The transverse-field Ising model on a sawtooth chain of 6 triangles, at Γ = 4

With Pauli matrices on 13 sites, H = C − Γ Σ Xᵢ and C = Σ J ZᵢZⱼ over 18 bonds:
J = 1 on the path 1–2–…–13, 1–3, 3–5, 5–7, 7–9, 9–11, 11–13
Bound the lowest energy E₀.

Bounds are rounded outwards (lower ones down, upper ones up), and the values g(b) are rounded down before they are summed. Errors come from the printed bounds.

C is least, −6, in 1458 configurations, such as {3,7,11} down, which frustrates 1–2, 4–5, 5–6, 8–9, 9–10, 12–13. So −6 − 13×4 = −58 ≤ E₀ ≤ −52, the energy with every X = 1. Give each site half of its bonds' energy, of size at most ½Σ|J|. Xᵢ anticommutes with that, so E₀ ≥ −8×√(4² + 1²) − 5×√(4² + 2²) ≥ −55.346. That ignores frustration. Sharing out only 0.95C, and bounding the rest by C's minimum, E₀ ≥ −0.05×6 − 8×√(4² + 0.95²) − 5×√(4² + 1.9²) ≥ −55.332.

No off-diagonal element is positive, so E₀ ≥ min Hψ/ψ over configurations, for any ψ > 0 (Barta). Take ψ = r^(C/2) with r = 0.893. If flipping site i raises C by 2bᵢ, then Hψ/ψ = Σ g(bᵢ) with g(b) = −b/2 − 4×0.893ᵇ, which is at least −4.544 at b = 4, −4.19 at 2, −4 at 0, −4.016 at −2, −4.291 at −4. The worst configuration at each value of C:
C | configurations | down spins of the worst | Hψ/ψ
−6 | 1458 | {3,7,11} | 3g(4) + 10g(0) ≥ −53.632
−2 | 2916 | {1,5,9} | 2g(4) + g(2) + 7g(0) + 3g(−2) ≥ −53.326
2 | 2430 | {3,7} | 2g(4) + 6g(0) + 4g(−2) + g(−4) ≥ −53.443
6 | 1080 | {1,5} | g(4) + g(2) + 4g(0) + 5g(−2) + 2g(−4) ≥ −53.396
10 | 270 | {3} | g(4) + 3g(0) + 6g(−2) + 3g(−4) ≥ −53.513
14 | 36 | {1} | g(2) + g(0) + 7g(−2) + 4g(−4) ≥ −53.466
18 | 2 | {} | 8g(−2) + 5g(−4) ≥ −53.583
So Barta's bound is E₀ ≥ −53.632.

The eigenvector certifies −52.99644 ≤ E₀ ≤ −52.99643. It has mean X ≈ 0.98, and weight ≈ 0.33 on the 1458 minima of C. Optimized Barta and Rayleigh bounds, with sizes counted after symmetry, and errors from that upper end relative to the 0.99643 that it gains below −52:
  log ψ ∝ C (1 parameter): −53.625 (63%) and −52.9938 (0.26%)
  a weight per bond (8 parameters): −53.438 (44%) and −52.9938 (0.26%)
  + ZᵢZⱼ at distance 2 (17 parameters, 0.2 s): −53.048 (5.2%) and −52.99639 (<0.01%)
  + all ZᵢZⱼ (31 parameters, 0.2 s): −53.037 (4.1%) and −52.99641 (<0.01%)
  + any function of each bᵢ (37 parameters, 0.4 s): −53.0009 (0.45%) and −52.99643 (<0.01%)
Minimizing ⟨H⟩ subject only to ⟨O†O⟩ ≥ 0 needs no enumeration. It gives −53.010 (1.4%; 99 moments) with O spanned by 1 and single Paulis, −53.010 (1.4%; 221 moments) with bond ZZ too and −52.99645 (<0.01%; 1397 moments, 1 s) with all bond strings.

The two simple lower bounds at other fields, each retuned, with wC shared out among the sites and the rest bounded by C's minimum:
Γ | w | anticommutation ≥ | r | Barta ≥ | E₀ ≤
0.25 | 0.05 | −9.09 | 0.51 | −8.56 | −8.09
1 | 0.25 | −18.34 | 0.715 | −16.79 | −15.85
3 | 0.7 | −43.00 | 0.8643 | −41.03 | −40.27
10 | 1 | −131.39 | 0.953 | −130.75 | −130.42